Freezing one spin at a time: a lower bound for an acyclic C₁₄H₁₆ dication in the Hubbard model

The neutral parent is C₁₄H₁₆, with the SMILES [CH2]C=CC=CC(=CC=CC=C)C([CH2])=C. Its 14 carbons, numbered in that order, have one π orbital each, and the 13 bonds are 1–2–…–11, 12–13, 6–12 and 12–14. The Hamiltonian is H = −t Σ hᵢⱼ + U Σ nᵢ↑nᵢ↓, where hᵢⱼ = Σσ (c†ᵢσ cⱼσ + h.c.) hops along a bond. Here t = 1 and U = 2, so energies are in units of t.

We bound E₀, the lowest energy of this finite lattice model with 12 π electrons, from below using only 14×14 matrices.

Bounds are rounded outwards (lower ones down, upper ones up), unless marked “about”. Gaps and percentages come from the printed numbers.

The Hückel levels are ±2.154, ±1.732, ±1.650, ±1.188, ±1, ±0.474 and 0 (twice), so 12 free electrons close a shell below a gap of 0.474. Minimizing the one-body part and the interaction separately gives about −16.40. From above, the best determinant found, with Sᶻ = 1, gives −11.204 and a matrix-product state of bond dimension 200 gives E₀ ≤ −12.090, a correlation energy of 0.886.

Every multiplet has a state with six electrons of each spin. Write H = H↑ + H↓, where H↑ has the up spins' one-body terms and half of the interaction. The down electrons don't move in H↑ (a Falicov–Kimball model), so its minimum is found by freezing them on six atoms, raising those by 1, and filling the lowest six levels. H↓ has the same minimum. There are 3,003 patterns, in 1,133 symmetry classes, and all were bounded in interval arithmetic in 0.1 s. These are the lowest eight and the highest two. A bond is cut if just one of its ends holds a frozen electron.

frozen on | equivalent patterns | bonds cut | moving electrons there | energy ≥
{1, 3, 9, 11, 13, 14} | 1 | 8 | 1.26 | −6.5258
{1, 3, 5, 11, 13, 14} | 2 | 8 | 1.26 | −6.5213
{1, 3, 7, 11, 13, 14} | 2 | 8 | 1.29 | −6.5033
{1, 5, 7, 11, 13, 14} | 1 | 8 | 1.31 | −6.4839
{1, 3, 5, 9, 13, 14} | 2 | 9 | 1.34 | −6.4801
{1, 3, 5, 8, 13, 14} | 2 | 9 | 1.29 | −6.4731
{1, 3, 7, 9, 13, 14} | 2 | 9 | 1.34 | −6.4729
{1, 3, 5, 7, 13, 14} | 2 | 9 | 1.36 | −6.4719
{2, 3, 4, 5, 6, 7} | 2 | 3 | not unique | −5.7274
{3, 4, 5, 6, 7, 12} | 2 | 4 | not unique | −5.7213

With {1, 3, 9, 11, 13, 14} frozen, the filled levels are −2.068, −1.414, −1.275, −0.875, −0.802 and −0.091, and the next is 0.555. Before rounding, the filled levels add up to the table's first energy, so E₀ ≥ 2×(−6.5258) = −13.0516. That closes 78% of the distance from −16.40 to the upper bound and leaves 109% of the correlation energy.

Nothing yet makes the frozen and the moving electrons share one density, as the two spins do at Sᶻ = 0 in any multiplet. Adding Σ wᵢ(nᵢ↑ − nᵢ↓) to H↑ and subtracting it from H↓ leaves H unchanged, and keeps the halves mirror images. A moving electron now pays wᵢ and a frozen one −wᵢ. The table gives mean densities per spin and atom for the pattern above, each rounded on its own, and tuned values of w, with w₁ = 0.

equivalent atoms | frozen | moving | trial state | w
1, 11 | 1 | 0.20 | 0.45 | 0
2, 10 | 0 | 0.67 | 0.48 | 0.07
3, 9 | 1 | 0.26 | 0.43 | 0.02
4, 8 | 0 | 0.62 | 0.47 | 0.07
5, 7 | 0 | 0.47 | 0.42 | 0.03
6 | 0 | 0.57 | 0.47 | 0.07
12 | 0 | 0.64 | 0.43 | 0.11
13, 14 | 1 | 0.17 | 0.30 | −0.08

lowest patterns now | bonds cut | filled levels' sum ≥ | Σw over the pattern | energy ≥
{1, 3, 5, 8, 12, 13} | 9 | −6.0590 | 0.15 | −6.2090
{1, 3, 8, 10, 12, 13} | 9 | −6.0178 | 0.19 | −6.2078
{1, 3, 4, 6, 8, 11} | 9 | −5.9770 | 0.23 | −6.2070
{1, 3, 5, 7, 12, 13} | 9 | −6.0963 | 0.11 | −6.2063
{1, 4, 6, 8, 11, 12} | 10 | −5.8850 | 0.32 | −6.2050
{2, 4, 7, 9, 12, 13} | 10 | −5.9827 | 0.22 | −6.2027

So E₀ ≥ 2×(−6.2090) = −12.4180, and the gap shrinks by 66%, to 37% of the correlation energy. For other U and electron numbers N the same steps give:

U | N | a lowest pattern at w = 0 | bonds cut | E₀ ≥ | with tuned w | E₀ ≤ (determinant)
−4 | 12 | {2, 4, 6, 8, 10, 12} | 12 | −32.547 | −32.228 | −29.786
0.5 | 12 | {1, 3, 9, 11, 13, 14} | 8 | −15.383 | −15.160 | −15.066
4 | 12 | {1, 3, 5, 11, 13, 14} | 8 | −11.084 | −10.296 | −7.698
8 | 12 | {1, 3, 5, 11, 13, 14} | 8 | −9.138 | −8.404 | −5.174
16 | 12 | {1, 3, 4, 11, 13, 14} | 6 | −7.978 | −7.289 | −4.268
2 | 10 | {1, 3, 11, 13, 14} | 6 | −13.478 | −12.724 | −11.729
2 | 14 | {1, 3, 5, 7, 9, 11, 12} | 13 | −11.669 | −11.669 | −10.039